Sums of squares for a spin-½ chain with XZ and YY terms

Each site n ∈ ℤ has a spin ½, with Pauli matrices Xₙ, Yₙ, Zₙ, and

H = Σₙ [−XₙZₙ₊₁ + YₙYₙ₊₁].

Bound the ground-state energy per site, e, by writing H as a constant plus squares.

Bounds are rounded outwards (lower ones down, upper ones up), but values after ≈ are rounded to the nearest. Gaps come from the printed numbers, unless stated otherwise.

Term by term, e ≥ −2. Anticommuting terms do better: (−X₁Z₂ + Y₂Y₃)² = 2, so e ≥ −√2 ≥ −1.415.

A square A†A has a nonnegative mean, and a Pauli string's lies in [−1, 1]. Write ≃ for equality once summed over translates.
A = 5 + 4Y₁Y₂ − 3X₂Z₃ + X₁X₃ has A†A = 51 + 40Y₁Y₂ − 30X₂Z₃ + 10X₁X₃ ≃ 51 − 30X₁Z₂ + 40Y₁Y₂ + 10X₁X₃.
B = 6 − 4X₁Z₂ − X₂Z₃ + 4Y₂Y₃ − X₁X₃ has B†B = 70 − 48X₁Z₂ − 12X₂Z₃ + 48Y₂Y₃ − 12X₁X₃ ≃ 70 − 60X₁Z₂ + 48Y₁Y₂ − 12X₁X₃.
The summand of H is then ≃ (1/80) A†A + (1/96) B†B − 41/30, so e ≥ −41/30 ≈ −1.3667.

Matrix-product states of bond dimension χ give e ≤ −1.164 (χ = 2), −1.224 (χ = 4), −1.234 (χ = 8) and −1.235 (χ = 16 to 32). From its unrounded means, the best has ⟨A†A⟩ = 4.93 and ⟨B†B⟩ = 6.7. With their weights these contribute 0.062 + 0.070 = 0.132, which up to rounding is its excess over −41/30. The best product state found has −1.000, which puts the correlation energy at about 0.235. Gaps to −1.235 below are fractions of that.

A semidefinite program finds the best squares built from all strings, of limited length, in a window of sites, with leftover terms of H bounded by their size:

most factors | most sites spanned | window | strings | e ≥ | gap | time
1 | 1 | 4 | 13 | −2 | 326% | 0.01 s
1 | 1 | 12 | 37 | −2 | 326% | 0.01 s
2 | 2 | 4 | 40 | −1.3661 | 56% | 0.01 s
2 | 2 | 10 | 112 | −1.284 | 21% | 0.04 s
2 | 3 | 6 | 100 | −1.291 | 24% | 0.04 s
3 | 3 | 4 | 112 | −1.3661 | 56% | 0.03 s
3 | 3 | 6 | 208 | −1.286 | 22% | 0.1 s
2 | 3 | 10 | 184 | −1.272 | 16% | 0.2 s
3 | 3 | 8 | 304 | −1.261 | 11% | 0.6 s
3 | 3 | 12 | 496 | −1.250 | 6.4% | 5 s
3 | 4 | 6 | 397 | −1.286 | 22% | 0.4 s
4 | 4 | 6 | 640 | −1.286 | 22% | 2 s

So −1.250 ≤ e ≤ −1.235. The lower bound comes from the row (3, 3, 12), by a separate certificate that is not printed. The row (2, 3, 10) falls from −1.272 to −1.283 when the squares may not use Zₙ anywhere, −1.283 without Xₙ, −1.274 without XₙYₙ₊₁, −1.274 without YₙZₙ₊₁, −1.273 without YₙXₙ₊₁, −1.273 without ZₙYₙ₊₁ and −1.273 without Yₙ. Dropping YₙYₙ₊₁ alone widens its unrounded gap by under 1%. Other strings, which it uses no more than these, were not tested.

uncertified mean | best row's optimum | trial state
XₙZₙ₊₁ | 0.466 | 0.441
YₙYₙ₊₁ | −0.783 | −0.794
XₙXₙ₊₂ | −0.121 | −0.108